How a potential on Si polarizes the rest of HSiN

HSiN is linear, in the order H–Si–N along z. It has Si–H = 1.49 Å and Si–N = 1.57 Å. Ĥ is the Coulomb Hamiltonian of 10 electrons (12 more are frozen) in 9 orbitals: 5σ² 6σ² 7σ² 2π⁴ of Hartree–Fock (RHF) in cc-pVDZ, and the 4 virtual combinations closest to the STO-3G space. Its rounded integrals define a finite-basis problem, not the continuum one. Energies are in Eh, with totals counted from E(RHF) = −343.798 Eh. The Fock levels are 5σ −1.020 (72% on N), 6σ −0.675 (50% on Si), 7σ −0.450 (74% on N), 2π −0.366 (62% on N), 8σ 0.179 (45% on Si), 3π 0.202 (63% on Si) and 9σ 0.782 (61% on Si). Percentages are uncertified weights of orbitals on atoms and, below, of vectors in excitations i → a of the RHF determinant (only the largest are listed).

ψ is the lowest of 1436 ¹A₁ states (in C₂v), with energy E₀. Let O_b be the number of valence electrons on atom b, in Löwdin-orthogonalized projections of the valence STO-3G functions. Adding −εO_a to Ĥ, where a is Si, changes ⟨O_b⟩ by εR_b to first order. Bound R_b, first when b is N. Bounds are rounded outwards. Widths are taken from the printed bounds; other table entries, intermediate steps and diagnostics use unrounded values.

As an exception, the self-response's ratio to the uncoupled one comes from the printed numbers. Its range is rounded outwards.

R_b = 2⟨f|K⁻¹|g⟩, where K = Ĥ − E₀, and f and g are the parts of O_aψ and O_bψ orthogonal to ψ. An untimed diagonalization, then verified, supplies ψ and the gap in K ⪰ Δ for each symmetry in which f has a part:
symmetry | states | lowest state | Δ | f consists of | ‖f‖ | ‖g‖ | ⟨f, g⟩
¹A₁ | 1435 | 90% 2π → 3π | 0.271 | 31% 2π → 3π and 21% 6σ → 8σ | 1.0364 | 0.8515 | −0.7062

For any x and y, with residuals r = f − Kx and s = g − Ky, J = ⟨f, y⟩ + ⟨x, s⟩ is off by ⟨r|K⁻¹|s⟩. As ‖2K⁻¹ − 1/Δ‖ ≤ 1/Δ, R_b lies in 2J + (⟨r, s⟩ ± ‖r‖‖s‖)/Δ (Barnsley–Robinson). With x = y = 0 this is (−0.7062 ± 1.036×0.8515)/0.271 ≈ [−5.87, 0.66]. Taking x = f/ω, with f's mean excitation energy ω = 0.879, and y likewise, gives −1.5294 + (−0.1380 ± 0.4158×0.3846)/0.271 ≈ [−2.63, −1.44]. Later rows make J stationary in larger spaces: the span of O_cψ over all atoms c, or excitations of the determinant. Widths are relative to the uncertified R_b = −1.86.
x and y | dimension | ms | 2J | centre shift | ± | R_b | relative width | R_a
x = y = 0 | 0 | 5 | 0 | −2.606 | 3.257 | [−5.87, 0.66] | 351% | [0.00, 7.93]
x ∝ f, y ∝ g | 1 | 10 | −1.529 | −0.509 | 0.59 | [−2.63, −1.44] | 64% | [2.44, 3.72]
span of all O_cψ | 2 | 9 | −1.524 | −0.479 | 0.57 | [−2.58, −1.43] | 62% | [2.45, 3.65]
singles | 8 | 19 | −1.019 | −2.324 | 2.773 | [−6.12, −0.56] | 299% | [1.80, 8.19]
up to doubles | 77 | 19 | −1.057 | −2.235 | 2.639 | [−5.94, −0.65] | 284% | [1.87, 8.00]
up to triples | 297 | 18 | −1.694 | −0.748 | 0.831 | [−3.28, −1.61] | 90% | [2.72, 4.46]
up to quadruples | 750 | 35 | −1.769 | −0.422 | 0.473 | [−2.67, −1.71] | 52% | [2.80, 3.89]
up to quintuples | 1162 | 69 | −1.846 | −0.077 | 0.081 | [−2.01, −1.84] | 9.1% | [2.89, 3.07]

The 2 vectors made from the correlated ψ give an interval 4.6 times narrower than the 77 excitations of the determinant.

For all atoms, beside the uncertified sum over uncoupled RHF orbitals:
b | bonds from Si | ⟨f, g⟩ | uncoupled | x ∝ f, y ∝ g | span of all O_cψ | up to quintuples | first of all the trial spaces to fix the sign
Si | 0 | 1.0741 | 5.069 | [2.44, 3.72] | [2.45, 3.65] | [2.89, 3.07] | x ∝ f, y ∝ g
H | 1 | −0.3680 | −0.910 | [−1.39, −0.70] | [−1.38, −0.71] | [−1.084, −1.030] | x ∝ f, y ∝ g
N | 1 | −0.7062 | −4.159 | [−2.63, −1.44] | [−2.58, −1.43] | [−2.01, −1.84] | x ∝ f, y ∝ g

The signs provably alternate with the number of bonds. By the best bounds on R_a, the self-response is 0.57 to 0.61 times the uncoupled one.